Anticommuting sets for a compass model in a field on two triangles that share a side

Each site has a spin ½ with Pauli matrices X, Y, Z, and a string is a product of these. Enclose the lowest eigenvalue E₀ of
  (a) H = −3Z₁Z₂ − 3Y₁Y₃ − X₂X₃ − 3Y₂Y₄ − 3Z₃Z₄ − 2X₁ − X₂ − X₃ − X₄ − Z₁ − 2Z₂ − 2Z₃ − Z₄
  (b) H = 3X₁X₂ + 3Y₁Y₃ + Z₂Z₃ + 3Y₂Y₄ + 3X₃X₄ − Z₁ − Z₂ − Z₃ − Z₄

Bounds are rounded outwards (lower ones down, upper ones up). Percentages come from the rounded numbers as printed.

(a) Giving each term its own lowest eigenvalue, E₀ ≥ −24. These terms anticommute:
  Z₁Z₂ with Y₁Y₃, X₂X₃, Y₂Y₄, X₁, X₂
  Y₁Y₃ with X₂X₃, Z₃Z₄, X₁, X₃, Z₁, Z₃
  X₂X₃ with Y₂Y₄, Z₃Z₄, Z₂, Z₃
  Y₂Y₄ with Z₃Z₄, X₂, X₄, Z₂, Z₄
  Z₃Z₄ with X₃, X₄
  X₁ with Z₁
  X₂ with Z₂
  X₃ with Z₃
  X₄ with Z₄
A sum Σ aP of mutually anticommuting strings squares to Σ a², so it is at least −√(Σ a²). Splitting the terms into such groups,
  −2X₁ − 3Z₁Z₂ − 3Y₁Y₃ ≥ −√(4 + 9 + 9) = −√22
  −X₂ − 2Z₂ ≥ −√(1 + 4) = −√5
  −X₃ − 2Z₃ ≥ −√(1 + 4) = −√5
  −X₂X₃ − 3Z₃Z₄ − 3Y₂Y₄ ≥ −√(1 + 9 + 9) = −√19
  −X₄ − Z₄ ≥ −√(1 + 1) = −√2
  −Z₁ ≥ −1
and E₀ ≥ −1 − √2 − 2√5 − √19 − √22 ≥ −15.9357.

Putting a = ⟨P⟩ gives Σ⟨P⟩² ≤ 1 on any such set. These inequalities can be added with weights, even where the sets overlap. The weighted sets
  3 × {Z₁Z₂, Y₁Y₃, X₁}
  1 × {Y₁Y₃, X₁, Z₁}
  2 × {Y₁Y₃, X₃, Z₃}
  2 × {X₂X₃, Y₂Y₄, Z₃Z₄}
  2 × {Y₂Y₄, X₂, Z₂}
  1 × {Y₂Y₄, X₄, Z₄}
  1 × {Y₂Y₄, Z₃Z₄, X₄}
add up to 3⟨Z₁Z₂⟩² + 6⟨Y₁Y₃⟩² + 2⟨X₂X₃⟩² + 6⟨Y₂Y₄⟩² + 3⟨Z₃Z₄⟩² + 4⟨X₁⟩² + 2⟨X₂⟩² + 2⟨X₃⟩² + 2⟨X₄⟩² + ⟨Z₁⟩² + 2⟨Z₂⟩² + 2⟨Z₃⟩² + ⟨Z₄⟩² ≤ 12. By Cauchy–Schwarz, with each squared coupling divided by its coefficient in that sum,
  ⟨H⟩² ≤ 12·(9/3 + 9/6 + 1/2 + 9/6 + 9/3 + 4/4 + 1/2 + 1/2 + 1/2 + 1 + 4/2 + 4/2 + 1) = 216,
so E₀ ≥ −6√6 ≥ −14.6970.

For an upper bound, take these blocks side by side (unnormalized, with Z = 1 on ↑):
  7|↑↑⟩ + |↑↓⟩ + 2|↓↑⟩ − |↓↓⟩ on sites 1 and 3, with ⟨X₁⟩ = 26/55, ⟨Z₁⟩ = 9/11, ⟨X₃⟩ = 2/11, ⟨Z₃⟩ = 51/55, ⟨Y₁Y₃⟩ = 18/55
  6|↑↑⟩ + |↑↓⟩ + |↓↑⟩ − |↓↓⟩ on sites 2 and 4, with ⟨X₂⟩ = ⟨X₄⟩ = 10/39, ⟨Z₂⟩ = ⟨Z₄⟩ = 35/39, ⟨Y₂Y₄⟩ = 14/39
A term's mean is the product of its parts' means in the blocks. This gives ⟨H⟩ = −3·(9/11)·(35/39) − 3·(18/55) − (10/39)·(2/11) − 3·(14/39) − 3·(51/55)·(35/39) − 2·(26/55) − 10/39 − 2/11 − 10/39 − 9/11 − 2·(35/39) − 2·(51/55) − 35/39 = −9874/715 ≤ −13.8097.

Hence −14.6970 ≤ E₀ ≤ −13.8097, a gap of 6.4% of the trial energy's depth below the spectrum's mean (at 0). Numerically (uncertified) E₀ ≈ −13.9113, so the lower bound has 89% of the slack. In the numerical ground state the sets have Σ⟨P⟩² ≈ 0.90, 0.99, 0.98, 0.83, 0.98, 0.99, 0.88. Equality in the bound would need, among other things, ⟨X₂X₃⟩ ≈ 0.41, ⟨Y₁Y₃⟩ ≈ 0.41 and ⟨Y₂Y₄⟩ ≈ 0.41, where that state has 0.14, 0.32 and 0.34.

(b) Term by term, E₀ ≥ −17. These terms anticommute:
  X₁X₂ with Y₁Y₃, Z₂Z₃, Y₂Y₄, Z₁, Z₂
  Y₁Y₃ with Z₂Z₃, X₃X₄, Z₁, Z₃
  Z₂Z₃ with Y₂Y₄, X₃X₄
  Y₂Y₄ with X₃X₄, Z₂, Z₄
  X₃X₄ with Z₃, Z₄
Grouping the terms,
  3X₁X₂ − Z₂ + 3Y₂Y₄ ≥ −√(9 + 1 + 9) = −√19
  Z₂Z₃ + 3Y₁Y₃ + 3X₃X₄ ≥ −√(1 + 9 + 9) = −√19
  −Z₁ − Z₃ − Z₄ ≥ −3 (term by term)
and E₀ ≥ −3 − 2√19 ≥ −11.7178.

The weighted sets
  2 × {X₁X₂, Y₁Y₃, Z₁}
  1 × {Y₁Y₃, Z₂Z₃, X₃X₄}
  2 × {Y₁Y₃, X₃X₄, Z₃}
  1 × {X₁X₂, Z₂Z₃, Y₂Y₄}
  2 × {X₁X₂, Y₂Y₄, Z₂}
  2 × {Y₂Y₄, X₃X₄, Z₄}
add up to 5⟨X₁X₂⟩² + 5⟨Y₁Y₃⟩² + 2⟨Z₂Z₃⟩² + 5⟨Y₂Y₄⟩² + 5⟨X₃X₄⟩² + 2⟨Z₁⟩² + 2⟨Z₂⟩² + 2⟨Z₃⟩² + 2⟨Z₄⟩² ≤ 10. By Cauchy–Schwarz,
  ⟨H⟩² ≤ 10·(9/5 + 9/5 + 1/2 + 9/5 + 9/5 + 1/2 + 1/2 + 1/2 + 1/2) = 97,
so E₀ ≥ −√97 ≥ −9.8489.

For an upper bound, start from the state with Z₁ = Z₂ = Z₃ = Z₄ = 1. With c = cos θ and s = sin θ, U = exp(iθG/2) has U†PU = cP + i·sPG if P anticommutes with G. Apply U in turn for
  G = X₃Y₄, c₁ = 3/5, s₁ = 4/5
  G = X₁Y₂, c₂ = 3/5, s₂ = 4/5
  G = X₁Y₃, c₃ = 15/17, s₃ = −8/17
  G = X₂Y₄, c₄ = 21/29, s₄ = −20/29
Only products of the fixed strings have nonzero means in the starting state, so ⟨X₁X₂⟩ = −s₂ = −4/5, ⟨Y₁Y₃⟩ = c₂s₃ = −24/85, ⟨Z₂Z₃⟩ = c₁c₂c₃c₄ = 567/2465, ⟨Y₂Y₄⟩ = c₂s₄ = −12/29, ⟨X₃X₄⟩ = −s₁c₃c₄ − s₂s₃s₄ = −380/493, ⟨Z₁⟩ = c₂c₃ = 9/17, ⟨Z₂⟩ = c₂c₄ = 63/145, ⟨Z₃⟩ = c₁c₃ = 9/17, ⟨Z₄⟩ = c₁c₄ = 63/145. This gives ⟨H⟩ = 3·(−4/5) + 3·(−24/85) + 567/2465 + 3·(−12/29) + 3·(−380/493) − 9/17 − 63/145 − 9/17 − 63/145 ≤ −8.4985.

Hence −9.8489 ≤ E₀ ≤ −8.4985, a gap of 16% of the trial energy's depth below the spectrum's mean (at 0). Numerically E₀ ≈ −9.2673, so the upper bound has 57% of the slack. In the ground state the sets have Σ⟨P⟩² ≈ 0.99, 0.87, 0.99, 0.87, 0.99, 0.99. Equality in the bound would need, among other things, ⟨Z₂Z₃⟩ ≈ −0.51, ⟨Z₁⟩ ≈ 0.51 and ⟨Z₂⟩ ≈ 0.51, where that state has 0.04, 0.35 and 0.35.